Seven strictly correlated electrons in a power-law cloud

In continuous three-dimensional space, seven electrons have a density ρ ∝ (1 + r²/4)⁻⁵. Pairs at distance d repel with w = 1/d. V is the least mean repulsion of any plan, a joint distribution of the 7 positions with density ρ.

Bounds on V and on integrals are rounded outwards (lower ones down, upper ones up), and percentages come from the printed numbers unless stated otherwise. The tangent's constant term is rounded down.

For a closed-form bound, project each position stereographically to a unit vector X in four dimensions, with r = 1.1 on the equator. Then 1/d = cc′/|X − X′| for c² = 2.2/(1.21 + r²). By its tangent in |X − X′|² near 1.55², 1/|X − X′| is at least 0.6991 + 0.2685 X·X′. The pair sums are squares of Σc and ΣcX less self-terms, and a mean square is at least the squared mean. With ∫ρc ≥ 6.256, ∫ρc² ≤ 5.961 and |∫ρcX| ≥ 0.30, this gives V ≥ ½[0.6991(6.256² − 5.961) + 0.2685(0.30² − 5.961)] ≥ 10.8.

Upper bounds. The mean number N(r) within r is 1, 2, … at r = 0.658, 0.895, 1.11, 1.34, 1.63, 2.07. Cut ρ into 1400 thin shells of equal weight, deal them into 200 equally likely configurations, optimize each one's angles and rotate it at random. Placing electrons at N(r) = t, 1 + t, 2 + t, … for 0 < t < 1 gives V ≤ 11.1038, the zigzag t, 2 − t, 2 + t, 4 − t, 4 + t, … gives 11.0410, and annealing the deal gives 11.0310 (3 s).

Lower bounds. Suppose w ≥ g = u(r) + u(r′) + Σ_{l≤L} K_l(r, r′) P_l(cos θ) at all radii and mutual angles θ, where each kernel K_l is positive semidefinite. Summed over all pairs and self-pairs, its term is a sum of squared multipole moments, which average at least those of ρ (zero for l > 0). So V ≥ 6∫ρu + ½∬ρρK₀ − ½Σ∫ρK_l(r, r). A semidefinite program finds g in 18 radial splines, and interval arithmetic checks it everywhere, lowering it slightly where needed. Gaps to the best plan are relative to its repulsion:
L | unknowns | V ≥ | gap | time | g at r = r′ = 1.2
0 | 171 | 8.7351 | 21% | 5 s | 0.417
1 | 342 | 10.8252 | 1.9% | 7 s | 0.583 + 0.228 cos θ
2 | 513 | 11.0210 | 0.091% | 10 s | 0.629 + 0.293 cos θ + 0.080 P₂
3 | 684 | no gain | 0.091% | 13 s | 0.629 + 0.293 cos θ + 0.080 P₂
4 | 855 | no gain | 0.091% | 14 s | 0.629 + 0.293 cos θ + 0.080 P₂
Terms of g under 0.0005 in size are left out.

So 11.0210 ≤ V ≤ 11.0310. What follows is uncertified. In the best plan, multipole fluctuations account for 3% of the unrounded gap (l = 0), 33% (l = 1) and 12% (l = 2). The rest is any other l, w − g on the plan's pairs, and discretization.

The bound's derivative approximates the Kantorovich potential v = δV/δρ; a trap −v would balance the repulsion. The last three columns are averages over the best plan, for an electron at r and for the count within r:
r | N(r) | ρ | v − v(3.1) | r² × outward force | distance to nearest neighbour | count's variance
0.36 | 0.20 | 0.97 | 3.05 | 0.14 | 1.2 | 0.16
0.54 | 0.61 | 0.80 | 2.83 | 0.40 | 1.2 | 0.24
0.72 | 1.24 | 0.62 | 2.57 | 0.82 | 1.2 | 0.18
0.87 | 1.89 | 0.48 | 2.33 | 1.24 | 1.3 | 0.37
1 | 2.49 | 0.37 | 2.12 | 1.62 | 1.3 | 0.86
1.1 | 2.95 | 0.30 | 1.96 | 1.91 | 1.3 | 1.00
1.3 | 3.83 | 0.19 | 1.66 | 2.45 | 1.4 | 0.26
1.5 | 4.59 | 0.12 | 1.38 | 2.95 | 1.5 | 0.67
1.7 | 5.21 | 0.075 | 1.13 | 3.39 | 1.6 | 0.92
1.9 | 5.68 | 0.046 | 0.907 | 3.76 | 1.8 | 0.58
2.4 | 6.41 | 0.013 | 0.452 | 4.46 | 2.2 | 0.24
3.1 | 6.80 | 0.0025 | 0 | 5.04 | 2.7 | 0.16

How closely the rounded series for g follow w at r = r′ = 1.2:
θ | w | L = 1 | L = 2 | L = 4
15° | 3.192 | 0.803 | 0.984 | 0.984
30° | 1.610 | 0.780 | 0.933 | 0.933
45° | 1.089 | 0.744 | 0.856 | 0.856
60° | 0.833 | 0.697 | 0.766 | 0.766
75° | 0.684 | 0.642 | 0.673 | 0.673
90° | 0.589 | 0.583 | 0.589 | 0.589
105° | 0.525 | 0.524 | 0.521 | 0.521
120° | 0.481 | 0.469 | 0.473 | 0.473
150° | 0.431 | 0.386 | 0.425 | 0.425
180° | 0.417 | 0.355 | 0.416 | 0.416

Each program's dual is a relaxed pair distribution. In any plan 7 + 2⟨Σ_{i<j} P_l(cos θ)⟩ is a mean square, but these distributions need to keep it nonnegative only for l ≤ L:
l | L = 1 | L = 2 | L = 4 | plan
1 | 0.4 | 0.3 | 0.3 | 0.6
2 | −9 | 1.1 | 1.1 | 0.6
3 | 16 | 1.9 | 1.8 | 1.2
4 | 15 | 21 | 21 | 21
5 | −0.4 | 0.7 | 0.1 | 1.7
6 | 5 | 11 | 10 | 8

Some of the plan's configurations, as radii and angles from the outermost, with their repulsion before rounding:
2.2 at 0°, 1.5 at 94°, 1.5 at 94°, 1.3 at 89°, 1.2 at 88°, 0.92 at 179°, 0.28 at 20°: repulsion 11.3
2.3 at 0°, 1.7 at 102°, 1.7 at 101°, 1.1 at 82°, 1.1 at 82°, 0.87 at 175°, 0.42 at 46°: repulsion 11.2
3.4 at 0°, 1.4 at 96°, 1.4 at 94°, 1.3 at 90°, 1.3 at 88°, 0.69 at 178°, 0.50 at 9°: repulsion 10.9
4.2 at 0°, 1.4 at 100°, 1.4 at 97°, 1.2 at 87°, 1.2 at 83°, 0.67 at 175°, 0.57 at 16°: repulsion 10.7
2.3 at 0°, 2.1 at 113°, 2.0 at 110°, 0.91 at 75°, 0.87 at 73°, 0.79 at 170°, 0.63 at 66°: repulsion 10.9